Where are the electrons of the uranium atom?

The uranium atom has 92 electrons and a fixed nucleus, with H = Σᵢ(−½∇ᵢ² − 92/rᵢ) + W (continuum, nonrelativistic, atomic units), where W sums 1/rᵢⱼ over 4186 pairs. Let n count the electrons within R of the nucleus. Bound ⟨n⟩ in an exact ground state, of energy E, for R = 0.022, 0.074, 0.2, 0.55 and 4.2 bohr.

Bounds are rounded outwards (lower ones down, upper ones up). The gap and percentages come from the printed numbers.

The Hartree–Fock determinant [Rn] 5f⁴ 6d 7s ⁷L gives E ≤ −25664. So for any number t, a lower bound L on H + tn gives, in the ground state, t⟨n⟩ ≥ L − E ≥ L + 25664. Smearing the 92 electrons to Gaussians of width s lowers their repulsion, and their difference from a screening charge (charges q shaped like exp(−r²/a²)) has a positive Coulomb energy. Dropping that square gives Onsager's inequality W ≥ Σᵢu(rᵢ) − D, with u(r) = maxₛ[Σq erf(r/√(a² + s²))/r − 1/(√(2π)s)] and D = ΣΣqq′/√(π(a² + a′²)). That leaves independent electrons, whose lowest levels we add up. At t = 0, (q, a) = (4, 0.024), (16.1, 0.088), (39, 0.28), (30.8, 0.93) gives D ≤ 9996.11 (the unrounded sum of self-energies near 266, 1175, 2167, 407 and cross terms near 797, 626, 149, 2414, 599, 1396). At a few radii, with one term for each Gaussian and the smeared electron's self-energy last, adding the terms as rounded:

r | best s | u(r) | screened charge 92 − ru
0.01 | 0.012 | 161 + 204 + 157 + 37 − 33 = 526 | 86.7
0.03 | 0.017 | 113 + 195 + 156 + 37 − 23 = 478 | 77.7
0.1 | 0.035 | 40.0 + 139.2 + 149.7 + 37.2 − 11.4 = 354.7 | 56.5
0.3 | 0.084 | 13.3 + 53.6 + 110.9 + 36.0 − 4.7 = 209.1 | 29.3
1 | 0.30 | 4.00 + 16.10 + 38.98 + 26.25 − 1.33 = 84.00 | 8.0
3 | 1.2 | 1.33 + 5.36 + 12.99 + 10.21 − 0.33 = 29.56 | 3.3
10 | 4.2 | 0.400 + 1.609 + 3.897 + 3.077 − 0.095 = 8.888 | 3.1

Lower bounds on the filled levels of −½∇² − 92/r + u are 1s² −3721.28, 2s² −649.51, 2p⁶ −630.05, 3s² −165.22, 3p⁶ −155.31, 3d¹⁰ −136.31, 4s² −42.00, 4p⁶ −37.35, 4d¹⁰ −28.58, 4f¹⁴ −16.45, 5s² −9.29, 5p⁶ −7.45, 5d¹⁰ −4.20, 6s² −1.61, 6p⁶ −1.16, 6d⁶ −0.61, so E ≥ −16090.60 − 9996.11 ≥ −26087. That gap, 423 or 1.6% of the upper bound's size, gets divided by t, so t can't be small, while a large t distorts the atom.

The term tn is a barrier of radius R for t > 0, which bounds the count from below, and a well for t < 0, which bounds it from above. The screening is refitted each time. The table has the best t tried from a round series, and, if that gives information, a smaller and a larger one.

R | t | L | count
0.022 | 1000 | −24171 | ≥ 1.4
0.022 | 2000 | −22487 | ≥ 1.5
0.022 | 5000 | −19261 | ≥ 1.2
0.022 | −700 | −27575 | ≤ 2.8
0.022 | −1500 | −29450 | ≤ 2.6
0.022 | −3000 | −33655 | ≤ 2.7
0.074 | 150 | −24643 | ≥ 6.8
0.074 | 300 | −23321 | ≥ 7.8
0.074 | 700 | −20528 | ≥ 7.3
0.074 | −150 | −27665 | ≤ 13.4
0.074 | −300 | −29397 | ≤ 12.5
0.074 | −700 | −34913 | ≤ 13.3
0.2 | 70 | −24169 | ≥ 21.3
0.2 | 150 | −22239 | ≥ 22.8
0.2 | 300 | −19775 | ≥ 19.6
0.2 | −50 | −27596 | ≤ 38.7
0.2 | −100 | −29265 | ≤ 36.1
0.2 | −200 | −33106 | ≤ 37.3
0.55 | 20 | −24915 | ≥ 37.4
0.55 | 50 | −23402 | ≥ 45.2
0.55 | 100 | −21584 | ≥ 40.8
0.55 | −20 | −27331 | ≤ 83.4
0.55 | −50 | −29434 | ≤ 75.4
0.55 | −100 | −33675 | ≤ 80.2
4.2 | 20 | −24543 | ≥ 56.0
4.2 | 50 | −22691 | ≥ 59.4
4.2 | 100 | −20260 | ≥ 54.0
4.2 | −700 | −90487 | ≤ 92.7 (no information)

For the barrier of height 2000 and radius 0.022, (q, a) = (3.7, 0.028), (16.2, 0.092), (38.6, 0.28), (31.3, 0.93) gives D ≤ 9702.65 and, per electron, the lower bounds 1s² −2379.42, 2p⁶ −576.29, 2s² −538.03, 3p⁶ −142.73, 3s² −142.01, 3d¹⁰ −140.40, 4s² −36.36, 4p⁶ −34.48, 4d¹⁰ −30.04, 4f¹⁴ −17.79, 5s² −7.95, 5p⁶ −6.87, 5d¹⁰ −4.64, 6s² −1.45, 6p⁶ −1.14, 5f⁶ −0.83, so H + tn ≥ −12784.34 − 9702.65 ≥ −22487. Hence ⟨n⟩ ≥ (−22487 + 25664)/2000 ≥ 1.5.

For the well of depth 1500 and radius 0.022, (q, a) = (4.6, 0.022), (16, 0.088), (38.8, 0.28), (30.5, 0.94) gives D ≤ 10216.37 and, per electron, the lower bounds 1s² −4896.09, 2p⁶ −718.60, 2s² −704.13, 3s² −176.28, 3p⁶ −175.32, 3d¹⁰ −133.77, 4s² −44.94, 4p⁶ −42.63, 4d¹⁰ −28.01, 4f¹⁴ −15.93, 5s² −10.14, 5p⁶ −8.84, 5d¹⁰ −4.17, 6s² −1.75, 6p⁶ −1.34, 7s² −0.62, 6d⁴ −0.61, so H + tn ≥ −19233.24 − 10216.37 ≥ −29450. Hence ⟨n⟩ ≤ (−29450 + 25664)/(−1500) ≤ 2.6.

Taking the best rows, and that the count lies between 0 and 92:

R | subshells with ⟨r⟩ < R | determinant's count | certified count | enclosed charge 92 − ⟨n⟩
0.022 | 1s | 2.0 | 1.5 to 2.6 | 89.4 to 90.5
0.074 | 1s 2s 2p | 10.0 | 7.8 to 12.5 | 79.5 to 84.2
0.2 | 1s 2s 2p 3s 3p 3d | 28.5 | 22.8 to 36.1 | 55.9 to 69.2
0.55 | 1s 2s 2p 3s 3p 3d 4s 4p 4d 4f | 59.8 | 45.2 to 75.4 | 16.6 to 46.8
4.2 | 1s 2s 2p 3s 3p 3d 4s 4p 4d 4f 5s 5p 5d 5f 6s 6p 6d | 91.0 | 59.4 to 92.0 | 0.0 to 32.6

The intervals span 55%, 47%, 47%, 51% and 36% of the determinant's counts. On average at most 32.6 electrons lie beyond 4.2 bohr.